Blume–Capel model on the ABC-stacked kagome lattice, with J₁, J₂, J₃ and D

The infinite ABC-stacked kagome lattice has sites (3,0,0), (1,1,0), (0,1,1), repeated with periods (2,0,1), (0,2,−1) and (−2,2,1), with metric R² = x² + xy + y² + 4z². Each site has a spin S = 0 or ±1, and H = Σ J SᵢSⱼ + Σ D Sᵢ², counting each pair once, with couplings labelled by symmetry class.

class | R² | example | pairs per site
1 | 3 | (3,0,0) to (1,1,0) | 2
2 | 5 | (1,1,0) to (0,1,1) | 2
3 | 8 | (−2,1,0) to (0,1,1) | 2

Bound the ground-state energy per site, E₀, for (J₁, J₂, J₃, D) = (−3, −1, 2, 5), (6, −3, −2, 7) and (3, 1, 2, 2).

With spatial averages Q = ⟨S²⟩ and C = ⟨SᵢSⱼ⟩, the energy per site is E = 2J₁C₁ + 2J₂C₂ + 2J₃C₃ + DQ. An inequality that holds in every state of a small cluster can be averaged over all the cluster's symmetry images. That makes it a linear constraint on these moments in any configuration, periodic or not. Below, a, b, c, … are the values on a cluster's sites, in order, and brackets give the classes of their pairs. Each step adds a constraint that the last optimum violates, and minimizes E again. The steps were picked from a wider search, with the final certificate known.

For (−3, −1, 2, 5), E = 5Q − 6C₁ − 2C₂ + 4C₃. Term by term, E ≥ −12 at the moments (Q, C₁, C₂, C₃) = (0, 1, 1, −1).
On the pair a (3,0,0), b (1,1,0) [in class 1], the integer N = b−a has ⟨N⟩ = 0 and ⟨N²⟩ = 2Q − 2C₁, so N(N−1) ≥ 0 gives L₁ = Q − C₁ ≥ 0. It was −1 at the last optimum; now linear programming gives E ≥ −7 at (1, 1, 1, −1).
On the right triangle a (2,−1,0), b (1,1,0), c (0,1,1) [ab in class 1; bc in 2; ac in 3], (3b−2a−c)(3b−2a−c−1) ≥ 0 gives L₂ = 7Q − 6C₁ − 3C₂ + 2C₃ ≥ 0. It was −4; now E ≥ −13/3 at (1, 1, −1/3, −1).
On the sites of L₂, −ab + ac − bc ≥ −1 in all 3³ states, so L₃ = 1 − C₁ − C₂ + C₃ ≥ 0. It was −2/3; now E ≥ −7/2 at (1/2, 1/2, −1/2, −1).
On (−2,1,0), (0,1,1) [in class 3], a² + b² + 2ab ≥ 0 in all 3² states, so L₄ = Q + C₃ ≥ 0. It was −1/2; now E ≥ −3 at (1, 1, −1, −1).
The certificate is E + 3 = 4L₁ + 2L₃ + L₄ + (1 + C₃), in which no term is negative. From above, a search of periodic cells suggests S = −1 where z ≡ 0 mod 2; otherwise S = +1 (6-site cell). Per cell SᵢSⱼ sums to 12 over 12, −12 over 12 and −12 over 12 pairs, which matches the optimum, so E₀ = −3.
Relative to the ordering energy (a uniformly random configuration’s energy minus this one’s), 10/3 + 3 = 19/3, the gap went 142%, 63%, 21%, 7.9%, 0, and dropping one constraint reopens it to 12% (L₁), 21% (L₃) or 7.9% (L₄). For general couplings the multipliers are 2J₂ − 2J₁ on L₁, −2J₂ on L₃, 2J₁ − 2J₂ + D on L₄ and 4J₂ + 2J₃ − 2J₁ − D on (1 + C₃). Varying D alone, the proof holds for 4 ≤ D ≤ 6.

For (6, −3, −2, 7), E = 7Q + 12C₁ − 6C₂ − 4C₃. With L₁ to L₄, E ≥ −22 at (0, −1, 1, 1).
On (1,1,0), (0,1,1) [in class 2], (a−b)(a−b−1) ≥ 0 gives L₅ = Q − C₂ ≥ 0. It was −1; now E ≥ −16 at (0, −1, 0, 1).
On the sites of L₄, (a−b)(a−b−1) ≥ 0 gives L₆ = Q − C₃ ≥ 0. It was −1; now E ≥ −15 at (1, −1, 1, 1).
On (2,−1,0), (3,0,0), (1,1,0) [all pairs in class 1], ab + ac + bc ≥ −1 in all 3³ states, so L₇ = 1 + 3C₁ ≥ 0. It was −2; now E ≥ −7 at (1, −1/3, 1, 1).
On (1,1,0), (0,1,1), (1,2,1) [bc in 1; ab, ac in 2], −ab − ac + bc ≥ −1 in all 3³ states, so L₈ = 1 + C₁ − 2C₂ ≥ 0. It was −4/3; now E ≥ −5 at (1/3, −1/3, 1/3, 1/3).
On the sites of L₇, a² + b² + c² + 2ab + 2ac + 2bc ≥ 0 in all 3³ states, so L₉ = Q + 2C₁ ≥ 0. It was −1/3; now E ≥ −4 at (2/3, −1/3, 1/3, 2/3).
On the rectangle a (2,−1,0), b (1,1,0), c (1,−1,1), d (0,1,1) [ab, cd in 1; ac, bd in 2; ad, bc in 3], N = c+d−a−b has ⟨N⟩ = 0 and ⟨N²⟩ = 4Q + 4C₁ − 4C₂ − 4C₃, so N(N−1) ≥ 0 gives L₁₀ = Q + C₁ − C₂ − C₃ ≥ 0. It was −2/3; now E ≥ −4/3 at (2/3, −1/3, 1/3, 0).
The certificate is E + 4/3 = (1/3)L₇ + L₈ + 3L₉ + 4L₁₀. Take S = −1 where y ≡ 1 mod 4; S = +1 for 3; otherwise S = 0 (6-site cell). Per cell SᵢSⱼ sums to −4 over 12, 4 over 12 and 0 over 12 pairs, which matches the optimum, so E₀ = −4/3.
Relative to the ordering energy, 14/3 + 4/3 = 6, the gap went 344%, 244%, 228%, 94%, 61%, 44%, 0, and dropping one constraint reopens it to 2.8% (L₇), 11% (L₈), 17% (L₉) or 44% (L₁₀). The simpler choice of S = −1 at (1,1,0); S = +1 at (1,0,2); otherwise S = 0, with periods (2,0,1), (0,2,−1), (−2,2,1) (3-site cell) has moments (2/3, −1/3, −1/3, 2/3), so the certificate's nonzero term is L₈ = 4/3, and it lies 4/3 above the lower bound.

For (3, 1, 2, 2), E = 2Q + 6C₁ + 2C₂ + 4C₃. With L₁ to L₁₀, E ≥ −6 at (1, −1/3, −1, −1).
On the sites of L₂, ab + ac + bc ≥ −1 in all 3³ states, so L₁₁ = 1 + C₁ + C₂ + C₃ ≥ 0. It was −4/3; now E ≥ −10/3 at (2/3, −1/3, 0, −2/3).
The certificate is E + 10/3 = 2L₄ + (4/3)L₇ + 2L₁₁. Take S = −1 where x + z ≡ 0 mod 2; otherwise S = +1 (6-site cell). Per cell SᵢSⱼ sums to −4 over 12, 4 over 12 and −12 over 12 pairs, and the moments are (1, −1/3, 1/3, −1), so E₀ = −10/3.
Relative to the ordering energy, 4/3 + 10/3 = 14/3, the gap went 57%, 0, and dropping one constraint reopens it to 14% (L₄), 8.2% (L₇) or 57% (L₁₁). The simpler choice of S = 0 everywhere has moments (0, 0, 0, 0), so the certificate's nonzero terms are L₇ = 1 and L₁₁ = 1, and it lies (4/3)·1 + 2·1 = 10/3 above the lower bound.

The searches whose results were kept took 0.3 s.